Bounds on the spin states of a dimer of σ-, π- and δ-bonded ions with two electrons

The cluster has eight orbitals and two electrons, with model parameters in eV:
- ion A: orbitals σ, π, π′ and δ at ε = 0; U = 5, J = 0.8
- ion B: orbitals σ, π, π′ and δ at ε = −2; U = 5, J = 0.8
Each atom has Σ εᵢnᵢ + U Σ nᵢ↑nᵢ↓, plus Kanamori's (U − 5J/2)nᵢnⱼ − 2J Sᵢ·Sⱼ + J(c†ᵢ↑c†ᵢ↓cⱼ↓cⱼ↑ + h.c.) for each pair of its orbitals. The hopping −t Σσ (c†ᵢσ cⱼσ + h.c.) has t = 0.4 for A(σ)–B(σ); t = 0.2 for A(π)–B(π) and A(π′)–B(π′); t = 0.05 for A(δ)–B(δ).

E(S) is this finite model's lowest energy with total spin S, measured from −2 eV, the rounded minimum without hopping. Which spin is lowest, and how much of the Hilbert space does a proof need?

Bounds are rounded outwards (lower ones down, upper ones up, after a tiny safety margin that can shift even round values). Differences and percentages come from the printed numbers.

Write n(s) for an atom with n electrons and spin s. The atomic multiplets used below are
- A: 0(0) at 0; 1(1/2) at 0; 2(1) at 2.6; 2(0) at 4.2 and 7.4
- B: 0(0) at 0; 1(1/2) at −2; 2(1) at −1.4; 2(0) at 0.2 and 3.4

Sort the states of spin S into classes by the multiplet on each atom. If a state's parts have lengths xₖ, then ⟨H⟩ ≥ Σ fₖxₖ² − 2Σ τₖₗxₖxₗ, where fₖ is class k's atomic energy and τₖₗ, for l < k, is the norm of the hopping between two classes. So this comparison matrix's lowest eigenvalue bounds E(S) from below. H also conserves the parity of the electron count in each of {A(σ), B(σ)}, {A(π), B(π)}, {A(π′), B(π′)} and {A(δ), B(δ)}, so each parity sector can have its own matrix, and E(S) is at least the least of their bounds. Numerically a lowest state lies in (even, even, even, even) for S = 0 and (odd, even, odd, even) for S = 1. There the matrix has five classes for S = 0 and three classes for S = 1.

class | A B | f | τ to earlier rows, S = 0 | τ to earlier rows, S = 1 | x² at the bound, S = 1 | true weight
1 | 1(1/2) 1(1/2) | 0 | – | – | 0.786 | 0.784
2 | 0(0) 2(1) | 0.6 | no such state | 0.447 to 1 | 0.207 | 0.211
3 | 0(0) 2(0) | 2.2 | 0.505 to 1 | no such state | – | –
4 | 2(1) 0(0) | 4.6 | no such state | 0.447 to 1 | 0.007 | 0.005
5 | 0(0) 2(0) | 5.4 | 0.348 to 1 | no such state | – | –
6 | 2(0) 0(0) | 6.2 | 0.505 to 1 | no such state | – | –
7 | 2(0) 0(0) | 9.4 | 0.348 to 1 | no such state | – | –

With their entries unrounded, the matrices' lowest eigenvalues are at least −0.1815 and −0.2708. Next, keep all states below a cut in f. Alone they give an upper bound. Keeping their coupling to the rest, whose own block is replaced by floors from its comparison matrix, gives a lower bound. For S = 1 the cuts keep 22, 22 and 28 of 28 states. The last row is a verified diagonalization, and the others took 0.08 s in all.

method | E(0) | E(1)
classes by charge alone | ≥ −0.185 | ≥ −0.271
classes by multiplet | ≥ −0.182 | ≥ −0.271
classes by multiplet and parity | ≥ −0.182 | ≥ −0.271
cut at 1 eV | [−0.165, 0.001] | [−0.261, −0.238]
cut at 3 eV | [−0.165, −0.110] | [−0.261, −0.238]
cut at 6 eV | [−0.165, −0.120] | [−0.261, −0.260]
all states | [−0.1642, −0.1641] | [−0.2604, −0.2603]

For S = 1 the multiplet bound in the sector shown misses the last row's upper end by 0.0105 eV, or 4.0% of |E(1)|, which measures the gain from hopping. Making the true state's couplings between classes all negative changes nothing, so the slack comes from its parts not attaining the norms and floors. The ground state is a triplet, and the singlet is 96.1 to 96.3 meV higher. Given its upper bound, the rows down to classes by charge alone already exclude the other spin shown.

With every hopping scaled, the bound by multiplet and parity and a numerical eigenvector give these brackets.

factor | E(0) | E(1) | width/|E(1)|
0.25 | [−0.0120, −0.0108] | [−0.02278, −0.02191] | 4.0%
0.5 | [−0.0474, −0.0427] | [−0.0838, −0.0806] | 4.0%
1.5 | [−0.385, −0.348] | [−0.499, −0.478] | 4.4%
2 | [−0.638, −0.579] | [−0.745, −0.713] | 4.5%